Three electrons on a sphere around a monopole

Three electrons move on a continuous sphere of radius R = 3 bohr, pierced evenly by five flux quanta (all Landau levels, no Zeeman term). In units of R and ħ²/mR², and with kinetic momenta π, H = Σ½πᵢ² + ΣV over three pairs, with V = 3/r along the chord r. E is the lowest level with S = 1/2, L = 13/2.

Bounds are rounded outwards (lower ones down, upper ones up). Gaps come from the printed numbers.

Shells l = 5/2, 7/2, 9/2, 11/2, … have energies 1.25, 4.75, 9.25, 14.75, … This symmetry first occurs in the configuration (5/2)³, and has 1, 3, 4, 4, 2, 10, 5, … multiplets at kinetic energies 3.75, 7.25, 10.75, 11.75, 14.25, 15.25, 17.25, … So r ≤ 2 gives E ≥ 3.75 + 3 × 1.5 = 8.25.

In Legendre polynomials 1/r = ΣPₖ and r = 4/3 − (4/5)P₁ − (4/21)P₂ − (4/45)P₃ − (4/77)P₄ − … By exchange symmetry and angular momentum J, that state and the first of some other symmetries have these numbers of pairs.
pair | J | ⟨1/r⟩ = ⟨P₀⟩ + ⟨P₁⟩ + … | ⟨r⟩ | S = 1/2, L = 13/2 | S = 1/2, L = 11/2 | S = 3/2, L = 9/2 | S = 1/2, L = 9/2
(5/2)², antisymmetric | 2 | 1 − 23/49 + 1/28 + 29/588 − 1/84 + … = 325/539 | 1700/1001 | 0 | 0 | 9/14 | 33/28
(5/2)², antisymmetric | 4 | 1 + 5/49 − 5/28 − 95/1764 − 1/252 + … = 4199/4851 | 1292/1001 | 3/2 | 3/2 | 33/14 | 9/28
(5/2)², symmetric | 3 | 1 − 11/49 − 29/196 + 79/1764 + 19/1764 + … = 1105/1617 | 1.5366 | 0 | 13/18 | 0 | 5/12
(5/2)², symmetric | 5 | 1 + 25/49 + 25/196 + 25/1764 + 1/1764 + … = 4199/2541 | 0.89959 | 3/2 | 7/9 | 0 | 13/12
For S = 1/2, L = 13/2, first order is 3.75 + 3 × (1.2984 + 2.4787), so E ≤ 15.082. Bazley's V ≥ Π(ΠV⁻¹Π)⁻¹Π, with Π projecting on this configuration, puts 1/⟨r⟩ for ⟨1/r⟩, giving 3.75 + 3 × (1.1622 + 1.6674) ≈ 12.239, but the untouched levels start at 7.25, so only that much is proved.

Projecting V + c on all products under a kinetic cut leaves the others above cut − 3c. For example 1/(V + 10.8) ≈ 0.0744 − 0.0118P₁ − 0.00853P₂ − 0.00652P₃ − … Against Rayleigh–Ritz there, relative to the Coulomb shift 8.83:
cut | multiplets | c | lower | upper | gap | time
10.75 | 4 | 0 | 10.750 | 12.992 | 25% | 20 ms
15.25 | 14 | 0.8 | 12.449 | 12.670 | 2.5% | 40 ms
19.75 | 35 | 2.3 | 12.492 | 12.613 | 1.4% | 80 ms
25.25 | 73 | 4.2 | 12.512 | 12.596 | 0.95% | 0.16 s
33.25 | 147 | 6.8 | 12.528 | 12.582 | 0.61% | 0.26 s
45.25 | 311 | 10.8 | 12.537 | 12.575 | 0.43% | 2.3 s
At the last cut c = 0 would give 12.520. Altogether 12.537 ≤ E ≤ 12.575. In the trial state's main configurations, the projected (and trial) state has weight 0.683 (0.666) in (5/2)³, 0.284 (0.297) in (5/2)²(7/2), 0.016 (0.018) in (5/2)(7/2)², 0.010 (0.012) in (5/2)²(9/2) and 0.003 (0.004) in (5/2)(7/2)(9/2), and its pairs average P₁ ≈ 0.010 (0.005), P₂ ≈ −0.150 (−0.153) and P₃ ≈ −0.023 (−0.024).

The same method encloses those other symmetries' lowest levels.
symmetry | first in | first order | lowest level | against E
S = 1/2, L = 11/2 | (5/2)³ | 3.75 + 3 × (1.2984 + 0.4935 + 1.2853) ≈ 12.982 | [11.506, 11.533] | 1.004 to 1.069 below
S = 3/2, L = 9/2 | (5/2)³ | 3.75 + 3 × (0.3876 + 2.0403) ≈ 11.034 | [10.6414, 10.6449] | 1.8921 to 1.9336 below
S = 1/2, L = 9/2 | (5/2)³ | 3.75 + 3 × (0.7106 + 0.2782 + 0.2847 + 1.7902) ≈ 12.941 | [11.393, 11.436] | 1.101 to 1.182 below